Testing a 2-RDM bound against second-order perturbation theory: two Si–H σ bonds and one Si–N π bond of the molecule CN=[SiH2]

The molecule CH₅NSi (SMILES CN=[SiH2]). Bond lengths in Å: N–Si 1.60; Si–H7 1.47; Si–H8 1.45. We keep 6 electrons in 6 localized RHF/6-31G orbitals, and freeze the other 26. Filled in the mean field: 1 = σ(Si–H7), 2 = σ(Si–H8), 3 = π(N–Si). Empty: 4 = π*(N–Si), 5 = σ*(Si–H7), 6 = σ*(Si–H8).

H = Σ h_pq E_pq + ½ Σ (pq|rs)(E_pq E_rs − δ_qr E_ps), where E_pq = a_p†a_q + b_p†b_q, and a and b annihilate up and down electrons. Our bounds are for this finite model, defined by these rounded integrals, with h_pq = h_qp, (pq|rs) = (qp|rs) = (rs|pq) and all others zero. Repulsion integrals under 10 were replaced by their mean field. All energies are in millihartree.
h11 = −2199, h22 = −2214, h33 = −1814, h44 = −1651, h55 = −1564, h66 = −1555, h12 = −85, h15 = −85, h16 = −55, h25 = −48, h26 = −83, h34 = 71, h56 = −79
(11|11) = 564, (11|22) = 276, (11|33) = 240, (11|44) = 287, (11|55) = 498, (11|66) = 292, (22|22) = 571, (22|33) = 255, (22|44) = 291, (22|55) = 289, (22|66) = 504, (33|33) = 450, (33|44) = 394, (33|55) = 274, (33|66) = 278, (44|44) = 386, (44|55) = 304, (44|66) = 304, (55|55) = 479, (55|66) = 302, (66|66) = 484
(14|14) = 20, (15|15) = 122, (16|16) = 19, (24|24) = 19, (25|25) = 17, (26|26) = 122, (34|34) = 126, (45|45) = 18, (46|46) = 18, (56|56) = 20
(11|15) = −77, (11|16) = −15, (11|25) = 39, (11|26) = 45, (11|34) = −55, (11|56) = 23, (22|15) = 43, (22|16) = 42, (22|25) = −18, (22|26) = −80, (22|34) = −47, (22|56) = 30, (33|15) = 38, (33|26) = 36, (33|34) = 110, (33|56) = −26, (44|12) = 11, (44|15) = 41, (44|26) = 41, (44|34) = 52, (44|56) = −10, (55|15) = −72, (55|16) = −12, (55|25) = 28, (55|26) = 42, (55|34) = −31, (55|56) = 14, (66|15) = 43, (66|16) = 30, (66|25) = −14, (66|26) = −73, (66|34) = −32, (66|56) = 19
(12|15) = 13, (12|26) = 15, (13|14) = −12, (13|45) = −10, (14|24) = 11, (14|35) = −10, (14|45) = 17, (14|46) = 10, (15|16) = 13, (15|56) = −11, (16|56) = 13, (23|24) = −12, (23|46) = −11, (24|36) = −11, (24|45) = 10, (24|46) = 17, (25|26) = 18, (25|56) = 10, (26|56) = −12, (34|56) = −20, (36|46) = −10

To see why a bound on the energy E of the lowest singlet is loose, we weaken the correlation. Let F = Σ ε_p n_p, where ε is the diagonal of the Fock matrix, and replace H by F + λ(H − F). Does the bound get the energy right to second order in λ, and which conditions make it do so? The variational 2-RDM (two-electron reduced density matrix) lower bound, or bootstrap, is a semidefinite program. Its unknowns are the one- and two-body moments (expectation values), and it minimizes ⟨H⟩ under conditions that the true state meets. The moments that it finds, the minimizer, need not be those of any state. They can be taken real, and averaged over spin rotations and the changes of orbitals' signs that leave H unchanged. We start with the sum rules ⟨N⟩ = 6, ⟨E_pq N⟩ = 6⟨E_pq⟩ and ⟨S²⟩ = 0, and with ⟨O†O⟩ ≥ 0 for every O that removes two electrons (the P condition), adds two (Q) or moves one (G). At each step we try further conditions, shortlist them by their results, and from that list keep the cheapest that gains at least half as much as the best, as λ → 0 when we aim at weak coupling and otherwise at λ = 1.

For orbital 1, say, α1 = a1†a1, β1 = b1†b1, α1′ = 1 − α1, n1 = E11, m1 = 2 − n1, S1 is its spin, and z1, s1 and d1 project on zero, single and double occupation. A configuration lists the number of electrons in each orbital. The upper bound comes from a trial state, here the lowest singlet eigenvector, at −7841.664. Its main configurations, with their weights rounded down, are 222000 92.1%, 220200 5.3%, 022020 0.79%, 202002 0.79%, 221100 0.30%, 211101 0.14%. Numbers are computed in floating point unless they are called proved. Proved bounds are rounded outwards. Unproved energies and gains can be off by 1 in their last digit, as we round them so that they add up. Working uses the printed numbers, an expectation value given without working uses the unrounded moments, and a 0 may be a small number rounded.

The ε_p = h_pp + Σ_i [2(pp|ii) − (pi|pi)], summed over filled i, are −603, −581, −374, 128, 419 and 452. The mean-field determinant has ⟨H⟩ = −7785.
Second-order perturbation theory lowers the energy by λ² times the sum over excitations of a squared matrix element divided by the rise in F. That is 126²/1004 ≈ 15.81 for 33→44, 122²/2044 ≈ 7.28 for 11→55, 122²/2066 ≈ 7.20 for 22→66, 2·18²/2033 ≈ 0.32 for 22→56, 4·11²/1535 ≈ 0.32 for 23→46, 20²/1462 ≈ 0.27 for 11→44, 4·10²/1524 ≈ 0.26 for 13→45, 19²/1418 ≈ 0.25 for 22→44 and 0.66 for the rest, which add up to 32.37.

At λ = 1, ½ and ¼, the lowest singlet's energy less the determinant's, divided by λ², is −56.664, −41.097 and −36.192. The gaps that P, Q and G leave, divided by λ², are 4.689, 2.924 and 2.405. Their limit as λ → 0 comes from another semidefinite program, for the first- and second-order changes in the moments, and is 2.048. It isn't zero, so P, Q and G get even the second-order energy wrong.

Step 1. We aim at weak coupling, and look at λ = ¼, with the lowest eigenvector there as the trial state. We show a few of the moments, rounded, in units of 10⁻⁶. We mostly pick ones that differ a lot from the trial state's, or that a test below depends on.
moment | meaning | trial state | minimizer
d6 | σ*(Si–H8) doubly occupied | 268 | 303
m1m3 | holes in σ(Si–H7) times holes in π(N–Si) | 16 | 504
m2n6 | holes in σ(Si–H8) times electrons in σ*(Si–H8) | 1096 | 1268
n4n6 | electrons in π*(N–Si) times electrons in σ*(Si–H8) | 19 | 532
S3·S6 | spin correlation of π(N–Si) and σ*(Si–H8) | −13 | −29
E65² | a pair from σ*(Si–H7) to σ*(Si–H8) | 144 | 273
E42E63 | electrons from σ(Si–H8) to π*(N–Si) and from π(N–Si) to σ*(Si–H8) | 8401 | 18804
Against the trial state, the minimizer changes the terms of H that move no electrons by +0.154. Among the others, it saves most on moving two electrons from σ(Si–H8) and π(N–Si) to π*(N–Si) and σ*(Si–H8) (−0.057), then two electrons from σ(Si–H7) and π(N–Si) to π*(N–Si) and σ*(Si–H7) (−0.054), then a pair from σ(Si–H8) to σ*(Si–H8) (−0.043).
With K = n4 + n5 + n6 electrons excited, ⟨K(K − 1)⟩/⟨K⟩ would be 1 for double excitations alone. It is 1.00 in the trial state and 1.56 in the minimizer, whose excitations come in larger bunches.

To leading order, a double excitation's probability is the square of its amplitude, the moment that moves two electrons from given filled to given empty spin orbitals. So the sum of those squares, divided by half the number of excited electrons, should be at most 1 to that order. It is 0.997 in the trial state and 1.088 in the minimizer, which gets more amplitude than it pays for in excited electrons.

To find the numbered tests, we scan thousands of simple inequalities at the minimizer, and pick a few that it breaks, favouring short ones with a large estimated gain.

Erdahl's T1 condition is ⟨O†O + OO†⟩ ≥ 0 for any sum O of products of three annihilators. The three-body terms cancel.
(1) This tests the amplitude for moving a pair from σ*(Si–H7) to σ*(Si–H8) with the T1 operators u = a2a6b6 and v = a2a5b5, writing (u,v) for ⟨u†v + vu†⟩.
(u,u) = ⟨α2α6β6 + α2′α6′β6′⟩ = ⟨½ m2 + d6 − ½ m2n6⟩ = ½(671) + 303 − ½(1268) = 4.5
(v,v) = ⟨α2α5β5 + α2′α5′β5′⟩ = ⟨½ m2 + d5 − ½ m2n5⟩ = ½(671) + 307 − ½(165) = 560
(u,v) = ⟨a6†b6†b5a5⟩ = ⟨½ E65²⟩ = ½(273) = 136.5
For O = 5u − v, (O,O) = 25(4.5) + 560 − 10(136.5) = −692.5, which is impossible. The trial state gives 457.

(2) The spin of π(N–Si) can couple to σ*(Si–H8) only while that holds one electron, and S3·S6 is −¾ in a singlet and ¼ in a triplet. So S3·S6 ≥ −¾ s6.
⟨¾ s6 + S3·S6⟩ = ¾(30) + (−29) = −6.5, which is impossible. The trial state gives 15.5.

T2 is like T1, but for products of a creator followed by two annihilators. T2′ extends T2 by letting each of its two squares add its own single annihilators, on any of the same orbitals, to O. Braces limit O to some orbitals. Three sets in braces give the orbitals for each of O's three factors. Doublet or quartet limits O to that spin. We can ask that a few orbitals have a positive reduced density matrix, with only the electron numbers and spins that the other orbitals can complete. Its higher moments are new unknowns, shared with any other condition on those orbitals.
A condition's cost is its number of Lagrange multipliers: one for an equation or inequality, and r(r + 1)/2 for each spin block with r rows, which makes 2034 for P, Q and G.
Several candidates are chosen in advance, with each factor on all the filled or all the empty orbitals. They include two blocks of T2′ that we already expect, together, to get the second order right. To search for good orbitals for another condition, we estimate the gains of many choices at the λ that we look at, solve with up to three of the most promising, and list the best at that λ. Other candidates may just take the orbitals of a numbered test. In all we solve with 17 conditions, and list 13.
condition | cost | gap/λ² at 1 | at ½ | at ¼ | as λ → 0
density matrix of {3,6} | 15 | 4.675 | 2.912 | 2.392 | 2.045
T1 on {2,5,6} | 37 | 4.481 | 2.749 | 2.243 | 1.926
quartet T1 | 210 | 4.236 | 2.727 | 2.242 | 1.897
T1 on {1,2,3}{4,5,6}{4,5,6} | 423 | 3.674 | 1.645 | 1.169 | 0.926
T1 on {1,2,3}{1,2,3}{4,5,6} | 423 | 2.670 | 0.951 | 0.649 | 0.527
T2 on {4,5,6}†{1,2,3}{1,2,3} | 423 | 4.689 | 2.924 | 2.405 | 2.048
T2′ on {1,2,3}†{4,5,6}{4,5,6} | 825 | 2.890 | 1.030 | 0.531 | 0.196
T2′ on {4,5,6}†{1,2,3}{1,2,3} | 825 | 3.274 | 1.163 | 0.571 | 0.164
T1 on {1,2,3,4,6} | 875 | 2.876 | 1.556 | 1.231 | 1.036
T1 on {1,2,3,4,5} | 875 | 2.774 | 1.544 | 1.242 | 1.060
quartet T2 on {1,2,3,4,6}†{1,3,4,5}{2,3,4,5} | 1275 | 2.175 | 0.746 | 0.435 | 0.310
T2′ on {2,3,6}†{2,3,4}{2,3,4,6} | 1602 | 3.890 | 2.076 | 1.601 | 1.318
T2′ on {1,2,3}†{4,5,6}{4,5,6} plus T2′ on {4,5,6}†{1,2,3}{1,2,3} | 1650 | 2.619 | 0.811 | 0.329 | 0.000
The cheapest that gets the second order right, to these digits, is T2′ on {1,2,3}†{4,5,6}{4,5,6} plus T2′ on {4,5,6}†{1,2,3}{1,2,3}. We keep T1 on {1,2,3}{1,2,3}{4,5,6}.

Step 2. We aim at weak coupling, and look at λ = ¼, with the lowest eigenvector there as the trial state. The unit is now 10⁻⁵.
moment | meaning | trial state | minimizer
z1 | σ(Si–H7) empty | 29 | 31
z2 | σ(Si–H8) empty | 29 | 31
m1n4 | holes in σ(Si–H7) times electrons in π*(N–Si) | 8 | 30
n4n5 | electrons in π*(N–Si) times electrons in σ*(Si–H7) | 2 | 22
E42E63 | electrons from σ(Si–H8) to π*(N–Si) and from π(N–Si) to σ*(Si–H8) | 840 | 1111
⟨K(K − 1)⟩/⟨K⟩ is 1.24, against 1.00 in the trial state.

The ratio of squared amplitudes to excited pairs is now 1.012.

(3) An odd number of electrons in π*(N–Si) leaves a net spin. With Y = n4 − 1 and T = 2 S1 + 2 S2 + S4, Y + 2Tz is odd, so its square is at least 1, and averaging over rotations gives 3Y² + 4T² ≥ 3.
⟨Y²⟩ = ⟨1 − n4 + 2 d4⟩ = 99995
⟨T²⟩ = ⟨3 s1 + 3 s2 + ¾ s4 + 8 S1·S2 + 4 S1·S4 + 4 S2·S4⟩ = 2
⟨3Y² + 4T² − 3⟩ = 3(99995) + 4(2) − 300000 = −7, which is impossible. The trial state gives 1.

(4) This tests the amplitude for moving two electrons from σ(Si–H7) and π*(N–Si) to π(N–Si) and σ*(Si–H7) with the T1 operators u = b1a4a5, v = a3a5b5 and w = b1a2a4.
(u,u) = ⟨β1α4α5 + β1′α4′α5′⟩ = ⟨½ m1 − ¼ m1n4 − ¼ m1n5 + ¼ n4n5 − ⅓ S1·S4 − ⅓ S1·S5 + ⅓ S4·S5⟩ = ½(62) − ¼(30) − ¼(113) + ¼(22) − ⅓(−1) − ⅓(0) + ⅓(−1) = 0.75
(v,v) = ⟨α3α5β5 + α3′α5′β5′⟩ = ⟨½ m3 + d5 − ½ m3n5⟩ = ½(263) + 28 − ½(20) = 149.5
(w,w) = ⟨β1α2α4 + β1′α2′α4′⟩ = ⟨½ n4 + ¼ m1m2 − ¼ m1n4 − ¼ m2n4 − ⅓ S1·S2 − ⅓ S1·S4 + ⅓ S2·S4⟩ = ½(270) + ¼(19) − ¼(30) − ¼(25) − ⅓(0) − ⅓(−1) + ⅓(−1) = 126
(u,v) = ⟨a3†b5†b1a4⟩ = ⟨⅙ E31E54 + ⅓ E51E34⟩ = ⅙(31) + ⅓(22) = 12.5
(u,w) = ⟨a5†a2β1′ − a5†a2α4⟩ = ⟨⅓ E52m1 − ⅙ E52n4 − ⅙ E51E12 + ⅙ E42E54⟩ = ⅓(3) − ⅙(40) − ⅙(1) + ⅙(−21) ≈ −9.3
(v,w) = 0
For O = 19u − 2v + w, (O,O) = 361(0.75) + 4(149.5) + 126 − 76(12.5) + 38(−9.3) − 4(0) ≈ −309, which is impossible. The trial state gives 577.

We solve with 12 conditions, and list 9.
condition | cost | gap/λ² at 1 | at ½ | at ¼ | as λ → 0
density matrix of {1,2,4} | 105 | 2.607 | 0.876 | 0.583 | 0.457
T1 on {1,3}{2,5}{4,5} | 126 | 2.630 | 0.928 | 0.636 | 0.519
T1 on {1,2,3}{4,5,6}{4,5,6} | 423 | 2.454 | 0.902 | 0.619 | 0.482
T2′ on {1,2,3}†{4,5,6}{4,5,6} plus T2′ on {4,5,6}†{1,2,3}{1,2,3} | 1650 | 2.136 | 0.561 | 0.218 | 0.000
T2 on {1,2,3}†{1,2,3}{4,5,6} | 1863 | 2.215 | 0.685 | 0.402 | 0.274
T2′ on {1,2,4}†{1,2,3}{1,4,5} | 2191 | 2.393 | 0.801 | 0.533 | 0.424
T2 on {1,2,4}†{3,4}{1,2,3,4,5,6} | 2208 | 2.154 | 0.782 | 0.549 | 0.445
doublet T1 | 2485 | 0.593 | 0.268 | 0.193 | 0.159
quartet T2 on {1,2,4,5,6}†{1,3,4,5,6}{2,3,4,5,6} | 2850 | 1.043 | 0.219 | 0.087 | 0.037
The cheapest that gets the second order right, to these digits, is T2′ on {1,2,3}†{4,5,6}{4,5,6} plus T2′ on {4,5,6}†{1,2,3}{1,2,3}. We keep T2′ on {1,2,3}†{4,5,6}{4,5,6} plus T2′ on {4,5,6}†{1,2,3}{1,2,3}.

Step 3. We aim at full strength, and look at λ = 1. The unit is now 10⁻⁴.
moment | meaning | trial state | minimizer
m1m3 | holes in σ(Si–H7) times holes in π(N–Si) | 35 | 270
m1n4 | holes in σ(Si–H7) times electrons in π*(N–Si) | 44 | 292
n4n5 | electrons in π*(N–Si) times electrons in σ*(Si–H7) | 35 | 279
E51² | a pair from σ(Si–H7) to σ*(Si–H7) | −1845 | −1931
E62² | a pair from σ(Si–H8) to σ*(Si–H8) | −1839 | −1899
Against the trial state, the minimizer changes the terms of H that move no electrons by +4.30. Among the others, it saves most on moving a pair from σ(Si–H7) to σ*(Si–H7) (−1.05), then a pair from σ(Si–H8) to σ*(Si–H8) (−0.74), then a pair from π(N–Si) to π*(N–Si) (−0.62).
⟨K(K − 1)⟩/⟨K⟩ is 1.68, against 1.04 in the trial state.

(5) This tests the amplitude for moving a pair from π(N–Si) to π*(N–Si) with the T2 operators u = b3†a1a4, v = b1†a1a5 and w = b4†a1a3.
(u,u) = ⟨α1β3′α4 + α1′β3α4′⟩ = ⟨½ m1 − ¼ m1m3 − ¼ m1n4 + ¼ m3n4 + ⅓ S1·S3 + ⅓ S1·S4 + ⅓ S3·S4⟩ = 545
(v,v) = ⟨α1β1′α5 + α1′β1α5′⟩ = ⟨½ m1 − z1 + ⅔ S1·S5⟩ = 10
(w,w) = ⟨α1α3β4′ + α1′α3′β4⟩ = ⟨1 − ½ m1 − ½ m3 − ½ n4 + ¼ m1m3 + ¼ m1n4 + ¼ m3n4 + ⅓ S1·S3 + ⅓ S1·S4 + ⅓ S3·S4⟩ = 9394
(u,v) = ⟨−a5†b3†b1a4⟩ = ⟨−⅓ E31E54 − ⅙ E51E34⟩ = −73
(u,w) = ⟨−a4†b4†b3a3⟩ = ⟨−½ E43²⟩ = 2289
(v,w) = ⟨−a5†b4†b1a3⟩ = ⟨−⅓ E41E53 − ⅙ E51E43⟩ = −226
For O = 9u + 7v − 2w, (O,O) = 81(545) + 49(10) + 4(9394) + 126(−73) − 36(2289) − 28(−226) = −3063, which is impossible. The trial state gives 4912. Mixing in 3063/7975 ≈ 38% of the trial state would repair it, so alone it can close at most that much of the gap.

We solve with 9 conditions, and list 6.
condition | cost | gap/λ² at 1 | at ½ | at ¼ | as λ → 0
(5) alone | 1 | 2.089 | 0.561 | 0.218 | 0.000
T1 on {1,2,3}{4,5,6}{4,5,6} | 423 | 2.034 | 0.541 | 0.211 | 0.000
T2 on {1,2,3}†{1,2,3}{4,5,6} | 1863 | 1.986 | 0.498 | 0.182 | 0.000
quartet T2 on {1,2,3,4,5}†{1,3,4,5,6}{2,3,4,5,6} | 2850 | 0.871 | 0.179 | 0.059 | 0.000
T2′ on {3,4,5,6} | 2928 | 1.732 | 0.461 | 0.184 | 0.000
T2 on {1,2,3,4,5,6}†{1,3,4}{3,4,5} | 4236 | 1.360 | 0.374 | 0.149 | 0.000
We keep quartet T2 on {1,2,3,4,5}†{1,3,4,5,6}{2,3,4,5,6}.

Step 4. We aim at full strength, and look at λ = 1.
moment | meaning | trial state | minimizer
m1m2 | holes in σ(Si–H7) times holes in σ(Si–H8) | 8 | 44
m1n6 | holes in σ(Si–H7) times electrons in σ*(Si–H8) | 17 | 48
m2n4 | holes in σ(Si–H8) times electrons in π*(N–Si) | 46 | 72
E51² | a pair from σ(Si–H7) to σ*(Si–H7) | −1845 | −1866
E42E63 | electrons from σ(Si–H8) to π*(N–Si) and from π(N–Si) to σ*(Si–H8) | 695 | 832
Against the trial state, the minimizer changes the terms of H that move no electrons by +1.82. Among the others, it saves most on moving two electrons from σ(Si–H8) and π(N–Si) to π*(N–Si) and σ*(Si–H8) (−0.30), then a pair from σ(Si–H7) to σ*(Si–H7) (−0.26), then an electron from π(N–Si) to π*(N–Si) (−0.20).

We solve with 6 conditions, and list 4.
condition | cost | gap/λ² at 1 | at ½ | at ¼ | as λ → 0
density matrix of {1,2,5,6} | 860 | 0.450 | 0.067 | 0.018 | 0.000
T2 on {4,5,6}†{1,2,3}{4,5,6} | 1863 | 0.868 | 0.179 | 0.059 | 0.000
all of T1 | 2695 | 0.367 | 0.079 | 0.027 | 0.000
T2′ on {1,2,4,5,6}†{1,2,4}{1,2,4,5,6} | 7705 | 0.512 | 0.106 | 0.038 | 0.000
We keep the density matrix of {1,2,5,6}.

At λ = 1 the gap is now 0.450, and the error in the second-order energy has gone from 2.048 to 0.000. Leaving out each addition in turn would lose 0.031, 0.016, 0.862 and 0.421 at λ = 1. For comparison, P, Q and G would leave 0.590 with all of T1 at a cost of 2695, or 0.032 with all of T2′ at a cost of 30201.

For the conditions that we kept, the Lagrange multipliers write H as a constant plus terms with nonnegative expectation values (a sum-of-squares certificate, too long to print). Rounding them and the trial state, checking in exact arithmetic and rounding the result outwards proves −7842.115 ≤ E ≤ −7841.664.
Evaluating the certificate in the trial state shows where the remaining gap is, rounded so as to add up: 0.008 in P, 0.019 in Q, 0.100 in G, 0.031 in T1 on {1,2,3}{1,2,3}{4,5,6}, 0.023 in T2′ on {1,2,3}†{4,5,6}{4,5,6} plus T2′ on {4,5,6}†{1,2,3}{1,2,3}, 0.232 in quartet T2 on {1,2,3,4,5}†{1,3,4,5,6}{2,3,4,5,6} and 0.037 in the density matrix of {1,2,5,6}.